9 repelling beads joined by 11 springs

Classical beads a to i move in a plane. Each of the springs ab, bc, bd, cd, ci, de, ef, eg, fg, fi, gh has the energy r²/2, and each of the 36 pairs of beads adds 1/r, r being their distance. Springs can cross. Enclose the lowest energy E₀.

Bounds are rounded outwards (lower ones down, upper ones up), the best c down, and energies in other dimensions up. Gaps come from the printed bounds.

For any w > 0, 1/r ≥ m(w) − wr²/2 with m = (3/2)w^(1/3), and equality at w = 1/r³. Giving each pair a weight w leaves Σ m(w) plus a quadratic form in the positions, with the matrix Ω = L − L(w), where L is the springs' graph Laplacian and L(w) that of the weights. So Ω ⪰ 0 proves E₀ ≥ Σ m(w).

Equal weights. The degrees are 1, 3, 3, 3, 3, 3, 3, 1, 2, and det(λ − L) = λ(λ⁴ − 11λ³ + 39λ² − 47λ + 13)(λ⁴ − 11λ³ + 41λ² − 59λ + 27). Its lowest nonzero root, 0.38872, must cover the eigenvalue 9w of L(w), so w = 0.04319 (rounded down) and E₀ ≥ 18.94.

Paths. There are 11, 13, 7, 4, 1 pairs at graph distances D = 1, 2, 3, 4, 5. Try w = c/D³. By Cauchy–Schwarz a pair's r² is at most D times the sum of r² along a shortest path, so it loads each spring there by c/D², shared equally among such paths. The loads, divided by c, are
de: 1 + 4/4 + 4/9 + 3/16 + 1/25 = 2.6719
ci fi: 1 + 3/4 + 2/9 + 1/16 = 2.0347
bd eg: 1 + 2/4 + (5/2)/9 + (5/2)/16 + 1/25 = 1.974
ab gh: 1 + 2/4 + 2/9 + 2/16 + 1/25 = 1.8872
bc fg: 1 + 2/4 + (3/2)/9 + (1/2)/16 = 1.6979
cd ef: 1 + 2/4 + (1/2)/9 + (1/2)/16 = 1.5868
Loads up to 1 keep Ω ⪰ 0, so c ≈ 0.3743. The unrounded c gives m ≈ 1.0810, 0.5405, 0.3603, 0.2702, 0.2162 and E₀ ≥ 22.73. Testing Ω directly allows c = 0.503, for 25.09.

Free weights. E is convex in the Gram matrix of the beads, so its minimum in 8 dimensions is easy to find, and its unrounded distances give the best w, here rounded down.
pairs | D | r | w | m
ab gh | 1 | 1.235 | 0.53 | 1.2139
bc fg | 1 | 1.206 | 0.57 | 1.2437
bd eg | 1 | 1.266 | 0.492 | 1.1842
cd ef | 1 | 1.102 | 0.746 | 1.3604
ci fi | 1 | 1.325 | 0.43 | 1.1322
de | 1 | 1.504 | 0.293 | 0.9963
ac fh | 2 | 2.364 | 0.0757 | 0.6345
ad eh | 2 | 2.447 | 0.0682 | 0.6128
be dg | 2 | 2.761 | 0.0474 | 0.5429
bi gi | 2 | 2.515 | 0.0628 | 0.5962
ce df | 2 | 2.150 | 0.1 | 0.6962
cf | 2 | 2.265 | 0.086 | 0.6621
di ei | 2 | 1.879 | 0.15 | 0.7970
ae dh | 3 | 3.950 | 0.0162 | 0.3795
ai hi | 3 | 3.688 | 0.0199 | 0.4065
bf cg | 3 | 3.244 | 0.0292 | 0.4619
bg | 3 | 4.005 | 0.0155 | 0.3740
af ch | 4 | 4.479 | 0.0111 | 0.3346
ag bh | 4 | 5.208 | 0.00707 | 0.2879
ah | 5 | 6.392 | 0.00382 | 0.2345
Ω has the diagonal 0.268, 1.246, 0.952, 1.087, 1.087, 0.952, 1.246, 0.268, 0.675, and exact elimination finds only the positive pivots 0.268, 0.422, 0.721, 0.297, 0.103, 0.601, 0.1, 0.001. So E₀ ≥ 26.035. Weights of 14 digits (<0.01 s) give 26.051248, and with the best of 150 descents in 2D,
26.051248 ≤ E₀ ≤ 26.051249.

Relative to the upper bound, the gap is 27% with equal weights, 13% with paths, 3.7% with the best c and under 0.0001% with free weights. The relaxed optimum spans 2 dimensions (numerically), with Σx² = 32.1, 3.48 along its principal axes. In 1D the best found is 28.161.